Density-matrix bounds for formyl cyanide (NCCHO) as C1–C2–N bends, (8e, 7o)

The model geometry is planar Cs, with these bond lengths in Å: C1–O 1.19; C1–C2 1.45; C2–N 1.14; C1–H 1.12. Angles: C1–C2–N 180°, O–C1–C2 127°, H–C1–C2 110°. From there the angle C1–C2–N is set to θ = 90°, 105°, 120°, 135°, 150°, 165° and 180°, the two arms turning rigidly in the molecular plane, so that the dihedral O–C1–C2–N is 0°. At each point H is the Coulomb Hamiltonian of 8 electrons in the 7 natural orbitals of a ¹A′ CASSCF/cc-pVDZ solution, with 10 inner orbitals (10 a′) kept full. This finite model is defined by its integrals in double precision, and its lower bounds say nothing about the continuum.

Orbitals at 165° (Cs labels; main atomic weights):
1 (a′): on N; N 2s 55%, N 2p 36%
2 (a″): π(C1–C2, C2–N); C2 2p 44%, N 2p 39%
3 (a′): in-plane π(C2–N); N 2p 52%, C2 2p 46%
4 (a″): π(C1–O); O 2p 55%, C1 2p 28%
5 (a″): π*(C1–O, C2–N); C1 2p 37%, O 2p 30%, N 2p 21%
6 (a′): in-plane π*(C2–N); C2 2p 48%, N 2p 47%
7 (a″): π*(C1–C2, C2–N); C2 2p 40%, N 2p 28%, C1 2p 22%

E(θ) is H's lowest singlet eigenvalue, in millihartree (mEh) from −205.598 hartree. The correlation energy will mean its depth below the restricted Hartree–Fock solution of H that is reached from Φ, the closed-shell determinant of these orbitals with most weight in that state. How do the lower bounds hold up along this path, and do MP2 or coupled cluster fall below them?

Energy bounds are rounded outwards (lower ones down, upper ones up), and MP2, CCSD and CCSD(T) energies towards E. The bounds' gaps, and the percentages that follow, come from the printed numbers.

⟨H⟩ is linear in the one- and two-electron density matrices (the moments), so its minimum under conditions that every state obeys is a lower bound, here certified in interval arithmetic. The minimizing moments are called the optimum. With annihilators a, occupations n = a†a and their total N, ⟨B†B⟩ ≥ 0 for any linear combination B of monomials aa (D), a†a† (Q) or a†a (G). For aaa (T1) or a†aa (T2), the three-electron terms cancel in ⟨B†B + BB†⟩ ≥ 0. The moments are spin-invariant, and obey the sum rules ⟨X(N − 8)⟩ = ⟨XS_z⟩ = 0 for X = 1 or a†a.

Full CI gives the trial state Ψ (¹A′), which is numerically exact, so the gaps below are the lower bounds' own slack.
θ | natural occupations | weight of Φ | correlation energy | E ≤
90° | 1.99 1.94 1.92 1.92 0.09 0.09 0.06 | 0.89 | 124 | −4.146
105° | 1.99 1.94 1.91 1.90 0.10 0.09 0.06 | 0.88 | 133 | −53.350
120° | 1.99 1.94 1.91 1.91 0.10 0.10 0.06 | 0.88 | 135 | −84.935
135° | 1.99 1.94 1.92 1.91 0.10 0.09 0.05 | 0.89 | 133 | −105.638
150° | 1.99 1.94 1.93 1.91 0.10 0.08 0.05 | 0.89 | 129 | −118.974
165° | 1.99 1.94 1.94 1.91 0.10 0.07 0.05 | 0.90 | 126 | −126.783
180° | 1.99 1.94 1.94 1.91 0.10 0.06 0.05 | 0.90 | 124 | −130.140

Lower bounds, with each gap as a share of the correlation energy:
θ | DQ | DQG | DQG+T1 | DQG+T1+T2
90° | −317 (252%) | −14.32 (8.2%) | −8.47 (3.5%) | −4.967 (0.66%)
105° | −382 (247%) | −62.48 (6.9%) | −57.40 (3.0%) | −54.246 (0.67%)
120° | −421 (249%) | −92.76 (5.8%) | −88.61 (2.7%) | −85.859 (0.68%)
135° | −446 (256%) | −112.40 (5.1%) | −109.03 (2.6%) | −106.558 (0.69%)
150° | −460 (264%) | −125.00 (4.7%) | −122.14 (2.5%) | −119.861 (0.69%)
165° | −475 (276%) | −132.32 (4.4%) | −129.78 (2.4%) | −127.623 (0.67%)
180° | −483 (285%) | −135.38 (4.2%) | −133.04 (2.3%) | −130.948 (0.65%)
mean seconds | 0.1 | 0.2 | 0.5 | 2.9

Next is the DQG optimum, uncertified. An eigenvalue is the least value of a condition's mean square over B with coefficients of norm 1 (– if above −10⁻⁵).
θ | DQG gap | largest difference from Ψ's occupations | T1 eigenvalue | T2 eigenvalue | gap closed by T1
90° | 10.174 | 0.013 | −0.011 | −0.016 | 57%
105° | 9.13 | 0.013 | −0.011 | −0.015 | 56%
120° | 7.825 | 0.012 | −0.0097 | −0.013 | 53%
135° | 6.762 | 0.0098 | −0.0081 | −0.011 | 50%
150° | 6.026 | 0.011 | −0.0070 | −0.010 | 47%
165° | 5.537 | 0.012 | −0.0066 | −0.010 | 46%
180° | 5.24 | 0.013 | −0.0064 | −0.0096 | 45%

At 90°, where the DQG gap is largest in mEh, Ψ has the leading weights |2222000⟩ 0.889, |2202020⟩ 0.023, |2220200⟩ 0.021 (digits are occupations of that point's natural orbitals, in order). The DQG optimum violates T2, for example on orbitals 2 [π(C1–C2, C2–N)], 3 [in-plane π(C2–N)], 4 [π(C1–O)], 6 [in-plane π*(C2–N)] and 7 [π*(C1–C2, C2–N)]. Take B₁ = a†₇↓a₆↓a₆↑, B₂ = a†₄↓a₆↓a₃↑ and B₃ = a†₂↓a₆↓a₃↑ (braces are anticommutators).
rounded mean of | Ψ | DQG
{B₁†, B₁} = n₆↑n₆↓(1−n₇↓) + (1−n₆↑)(1−n₆↓)n₇↓ = n₇↓ + n₆↑n₆↓ − n₆↑n₇↓ − n₆↓n₇↓ | 0.0473 | 0.0411
{B₂†, B₂} = n₃↑(1−n₄↓)n₆↓ + (1−n₃↑)n₄↓(1−n₆↓) | 0.0109 | 0.0062
{B₃†, B₃} = (1−n₂↓)n₃↑n₆↓ + n₂↓(1−n₃↑)(1−n₆↓) | 0.0091 | 0.0046
{B₁†, B₂} = [n₆↓ + (1−n₆↓)]a†₄↓a†₆↑a₇↓a₃↑ = a†₄↓a†₆↑a₇↓a₃↑ | −0.0071 | −0.0088
{B₁†, B₃} = [n₆↓ + (1−n₆↓)]a†₂↓a†₆↑a₇↓a₃↑ = a†₂↓a†₆↑a₇↓a₃↑ | −0.0088 | −0.0120
{B₂†, B₃} = −[n₃↑n₆↓ − (1−n₃↑)(1−n₆↓)]a†₂↓a₄↓ = (1 − n₃↑ − n₆↓)a†₂↓a₄↓ | −0.0021 | −0.0054
For B = B₁ + 2B₂ + 2B₃, the last column gives ⟨B†B + BB†⟩ = 0.0411 + 4×0.0062 + 4×0.0046 − 4×0.0088 − 4×0.0120 − 8×0.0054 = −0.0421, against 0.0469 in Ψ. Alone, this 3×3 block gives E ≥ −14.06, closing 2.6% of the gap.

That optimum also violates T1, for example on orbitals 1 [σ(C1–C2, C2–N)], 3 [in-plane π(C2–N)] and 6 [in-plane π*(C2–N)]. Take B₁ = a₃↑a₁↓a₁↑ and B₂ = a₆↓a₆↑a₃↑.
rounded mean of | Ψ | DQG
{B₁†, B₁} = n₁↑n₁↓n₃↑ + (1−n₁↑)(1−n₁↓)(1−n₃↑) = 1 − n₁↑ − n₁↓ − n₃↑ + n₁↑n₁↓ + n₁↑n₃↑ + n₁↓n₃↑ | 0.954 | 0.953
{B₂†, B₂} = n₃↑n₆↑n₆↓ + (1−n₃↑)(1−n₆↑)(1−n₆↓) | 0.005 | 0.000
{B₁†, B₂} = [n₃↑ + (1−n₃↑)]a†₁↑a†₁↓a₆↓a₆↑ = a†₁↑a†₁↓a₆↓a₆↑ | −0.054 | −0.064
In the last column B₂ has a mean square of about zero, which by Cauchy–Schwarz leaves no room for such a cross term. For B = B₁ + 10B₂, ⟨B†B + BB†⟩ = 0.953 + 100×0.000 − 20×0.064 = −0.327, against 0.374 in Ψ. Alone, this 2×2 block gives E ≥ −14.18, closing 1.4% of the gap.

At 165°, Ψ has the leading weights |2222000⟩ 0.896, |2220200⟩ 0.025, |2202020⟩ 0.018. The DQG optimum violates T1, for example on orbitals 1 [on N], 3 [in-plane π(C2–N)] and 6 [in-plane π*(C2–N)]. Take B₁ = a₆↑a₁↓a₁↑ and B₂ = a₆↑a₃↓a₃↑.
rounded mean of | Ψ | DQG
{B₁†, B₁} = n₁↑n₁↓n₆↑ + (1−n₁↑)(1−n₁↓)(1−n₆↑) = 1 − n₁↑ − n₁↓ − n₆↑ + n₁↑n₁↓ + n₁↑n₆↑ + n₁↓n₆↑ | 0.0340 | 0.0325
{B₂†, B₂} = n₃↑n₃↓n₆↑ + (1−n₃↑)(1−n₃↓)(1−n₆↑) | 0.0024 | −0.0004
{B₁†, B₂} = [n₆↑ + (1−n₆↑)]a†₁↑a†₁↓a₃↓a₃↑ = a†₁↑a†₁↓a₃↓a₃↑ | 0.0066 | 0.0081
The last column's −0.0004 for B₂ is already impossible, and the cross term makes it worse. For B = B₁ − 3B₂, ⟨B†B + BB†⟩ = 0.0325 − 9×0.0004 − 6×0.0081 = −0.0197, against 0.0160 in Ψ. Alone, this 2×2 block gives E ≥ −132.26, closing 1.1% of the gap.

That optimum also violates T2, for example on orbitals 3 [in-plane π(C2–N)], 6 [in-plane π*(C2–N)] and 7 [π*(C1–C2, C2–N)]. For B = a†₇↑a₆↑a₃↑, {B†, B} = n₃↑n₆↑(1−n₇↑) + (1−n₃↑)(1−n₆↑)n₇↑ = n₇↑ + n₃↑n₆↑ − n₃↑n₇↑ − n₆↑n₇↑ has the mean 0.0037 in Ψ, but −0.0019 in that optimum. Alone, this inequality gives E ≥ −132.27, closing 0.9% of the gap.

At 180°, Ψ has the leading weights |2222000⟩ 0.898, |2220200⟩ 0.025, |2202020⟩ 0.016. The DQG optimum violates T1, for example on orbitals 1 [on N], 3 [in-plane π(C2–N)] and 6 [in-plane π*(C2–N)]. Take B₁ = a₆↑a₁↓a₁↑ and B₂ = a₆↑a₃↓a₃↑.
rounded mean of | Ψ | DQG
{B₁†, B₁} = n₁↑n₁↓n₆↑ + (1−n₁↑)(1−n₁↓)(1−n₆↑) = 1 − n₁↑ − n₁↓ − n₆↑ + n₁↑n₁↓ + n₁↑n₆↑ + n₁↓n₆↑ | 0.0320 | 0.0301
{B₂†, B₂} = n₃↑n₃↓n₆↑ + (1−n₃↑)(1−n₃↓)(1−n₆↑) | 0.0024 | −0.0007
{B₁†, B₂} = [n₆↑ + (1−n₆↑)]a†₁↑a†₁↓a₃↓a₃↑ = a†₁↑a†₁↓a₃↓a₃↑ | 0.0063 | 0.0080
The last column's −0.0007 for B₂ is already impossible, and the cross term makes it worse. For B = B₁ − 3B₂, ⟨B†B + BB†⟩ = 0.0301 − 9×0.0007 − 6×0.0080 = −0.0242, against 0.0158 in Ψ. Alone, this 2×2 block gives E ≥ −135.27, closing 2.1% of the gap.

MP2, CCSD (iterated from the CISD amplitudes) and CCSD(T) are floating-point values for the same H, on the restricted Hartree–Fock solution that Φ relaxes to.
θ | HOMO–LUMO gap (hartree) | MP2 | CCSD | CCSD(T)
90° | 0.67 | 31.8 | −1.9 | −3.18
105° | 0.66 | −17.8 | −51.2 | −52.21
120° | 0.66 | −51.4 | −83.06 | −83.76
135° | 0.65 | −73.7 | −103.96 | −104.52
150° | 0.65 | −88.2 | −117.40 | −117.94
165° | 0.64 | −96.8 | −125.26 | −125.82
180° | 0.64 | −100.5 | −128.64 | −129.21
All the values shown lie above the upper bounds, and so above E.

One point's lower bound and another's upper bound enclose E(90°) − E(180°), which the trial energies put at 125.994.
conditions | at least | at most | width over that
DQG | −14.32 − (−130.140) = 115.82 | −4.146 − (−135.38) = 131.234 | 12%
DQG+T1 | −8.47 − (−130.140) = 121.67 | −4.146 − (−133.04) = 128.894 | 5.7%
DQG+T1+T2 | −4.967 − (−130.140) = 125.173 | −4.146 − (−130.948) = 126.802 | 1.3%
DQG+T1 proves that 180° is the lowest of these points in this orbital space, whereas DQG cannot rule out 165°.